Pairing of 36 active protons in the orbits above ²⁰⁸Pb: quasi-spin bounds

Above a frozen core, the model keeps five levels (h9/2, f7/2, i13/2, f5/2, p3/2) at ε = 0, 0.9, 1.6, 2.8, 3.1 MeV, with room for 5, 4, 7, 3, 2 time-reversed pairs. Of the 36 protons, two in f7/2 stay unpaired (seniority 2), and their fixed energy 1.8 is left out. With p_j pairs in level j, and S₊ = Σ S_j₊ creating a pair in any state,
H = 1.8 p₂ + 3.2 p₃ + 5.6 p₄ + 6.2 p₅ − G S₊S₋, G = 0.15 MeV.
Bound the lowest energy E in this sector.

Bounds are rounded outwards (lower ones down, upper ones up), and the terms that go into them to the safe side. Gaps come from the printed numbers, unless stated otherwise.

Blocking leaves Ω = 5, 2, 7, 3, 2 places for 17 pairs. The levels are quasi-spins 5/2, 1, 7/2, 3/2, 1, with S_j₊S_j₋ = p_j(Ω_j − p_j + 1). The Fermi sea p = (5, 2, 7, 3, 0) gives E ≤ 42.8 − 0.15·(5·1 + 2·1 + 7·1 + 3·1) = 40.25. The total quasi-spin is ≤ 19/2, so its Casimir gives S₊S₋ ≤ 17·3 = 51 and E ≥ 42.8 − 0.15·51 = 35.15. The state φ that attains 51 fills each level to 17/19, and has energy (17/19)·55.2 − 7.65 ≤ 41.740.

Two-level pieces. Write H as a sum of four pieces, each with one step of the spectrum and a share of G, so that E is at least the sum of their minima. With q pairs above level k, a piece is tridiagonal in q, for two quasi-spins that Perron–Frobenius makes maximal.
k | piece | quasi-spins | q | lowest ≥
1 | 1.8 q − 0.0015 S₊S₋ | 5/2, 7 | 12 to 14 | 21.5383
2 | 1.4 q − 0.0015 S₊S₋ | 7/2, 6 | 10 to 12 | 13.9442
3 | 2.4 q − 0.114 S₊S₋ | 7, 5/2 | 3 to 5 | 3.6661
4 | 0.6 q − 0.033 S₊S₋ | 17/2, 1 | 0 to 2 | −0.8166
Piece 1 has diagonal (21.5385, 23.349, 25.1655) and off-diagonal −0.0015·(√130, √112). Shifted by −21.5383, its pivots are 0.000200, 0.348, 3.6 > 0.
Piece 2 has diagonal (13.9445, 15.349, 16.7595) and off-diagonal −0.0015·(√154, 12). Shifted by −13.9442, its pivots are 0.000300, 0.250, 2.8 > 0.
Piece 3 has diagonal (4.578, 5.724, 7.326) and off-diagonal −0.114·(√112, √130). Shifted by −3.6661, its pivots are 0.912, 0.462, 0.00084 > 0.
Summing all four, E ≥ 38.332.

Cauchy–Schwarz. Here the hole ordering S₊S₋ = S₋S₊ + 15 does better. With weights w = 0.105, 0.056, 0.265, 0.287, 0.287 of sum 1, S₋S₊ ≤ Σ S_j₋S_j₊/w_j, so H ≥ Σ f_j(p_j) − 2.25 with convex f_j:
f₁ = −(0.15/0.105)(p + 1)(5 − p), increments −4.286, −1.429, 1.429, 4.286, 7.143
f₂ = 1.8 p − (0.15/0.056)(p + 1)(2 − p), increments 1.800, 7.157
f₃ = 3.2 p − (0.15/0.265)(p + 1)(7 − p), increments 0.370, 1.502, 2.634, 3.766, 4.898, 6.030, 7.162
f₄ = 5.6 p − (0.15/0.287)(p + 1)(3 − p), increments 5.077, 6.123, 7.168
f₅ = 6.2 p − (0.15/0.287)(p + 1)(2 − p), increments 6.200, 7.245
The 17 smallest increments end at 7.162 (next: 7.168) and give p = (5, 2, 7, 2, 1), so E ≥ 0 + 3.6 + 22.4 + 9.632 + 5.1547 − 2.25 ≥ 38.536.

Hole pairs as bosons. The full levels have Σ 2ε_jΩ_j = 55.2, and S₊S₋ = S₋S₊ + 15. Since Ω_j − p_j ≥ S_j₋S_j₊/Ω_j, Cauchy–Schwarz shows that each of the 2 missing pairs takes away at most z, for any z > 6.2 with G Σ Ω_j/(z − 2ε_j) ≤ 1. At z = 7.2062 that sum is 0.15·(5/7.2062 + 2/5.4062 + 7/4.0062 + 3/1.6062 + 2/1.0062) < 1, so E ≥ 55.2 − 2.25 − 2·7.2062 ≥ 38.537.

Barta. No off-diagonal element of H is positive, so E is at least the least local energy Hψ/ψ of any ψ > 0. With the amplitude Π x_j^p_j on each placement of the 17 pairs, Hψ/ψ = Σ 2ε_j p_j − G[17 + (Σ p_j/x_j)(Σ (Ω_j − p_j) x_j)]. For x = 1, 0.75, 0.556, 0.223, 0.14, the five lowest of the 15 fillings p and the highest are
(5, 2, 7, 3, 0): 42.8 − 0.15·(17 + 33.7096·0.28) ≥ 38.834
(5, 2, 7, 1, 2): 44 − 0.15·(17 + 39.0267·0.446) ≥ 38.839
(5, 2, 5, 3, 2): 48.8 − 0.15·(17 + 44.3982·1.112) ≥ 38.844
(5, 0, 7, 3, 2): 51.6 − 0.15·(17 + 45.3286·1.5) ≥ 38.851
(3, 2, 7, 3, 2): 55.2 − 0.15·(17 + 45.9953·2) ≥ 38.851
(4, 2, 7, 3, 1): 49 − 0.15·(17 + 39.8524·1.14) ≥ 39.635
So E ≥ 38.834.

The projected BCS state (S₁₊ + 0.74 S₂₊ + 0.54 S₃₊ + 0.2 S₄₊ + 0.13 S₅₊)¹⁷|blocked⟩/17! has a squared norm of about 2.07×10⁻⁸, the t¹⁷ coefficient of (1 + t)⁵ (1 + 0.5476 t)² (1 + 0.2916 t)⁷ (1 + 0.04 t)³ (1 + 0.0169 t)². It has ⟨p⟩ ≈ 4.95, 1.96, 6.75, 2.28, 1.06 and, from unrounded values, Σ 2ε_j⟨p_j⟩ ≤ 44.49346 and ⟨S₊S₋⟩ ≥ 36.90592, so E ≤ 44.49346 − 0.15·36.90592 ≤ 38.9576. Barta's least and greatest local energies Hψ/ψ for a converged ψ > 0 (15 components, 20 ms) give 38.9547 ≤ E ≤ 38.9548, with ⟨p⟩ ≈ 4.95, 1.96, 6.75, 2.29, 1.05. That upper bound is a gain of 1.2952 MeV on the sea, of which this projected state misses 0.22%.

The column G = 0.15 gives the gap from each lower bound above to 38.9548, as a share of that gain. The other two use their own gains, and retuned, unrounded bounds.
method | G = 0.0375 | G = 0.15 | G = 0.6 | time
Casimir | 3531% | 294% | 40% | <1 ms
two-level pieces | 386% | 48% | 2.9% | 60 ms
Cauchy–Schwarz | 1.6% | 32% | 8.5% | 40 ms
bosons | 27% | 32% | 8.5% | 0.1 s
Barta | 75% | 9.3% | 0.32% | 30 ms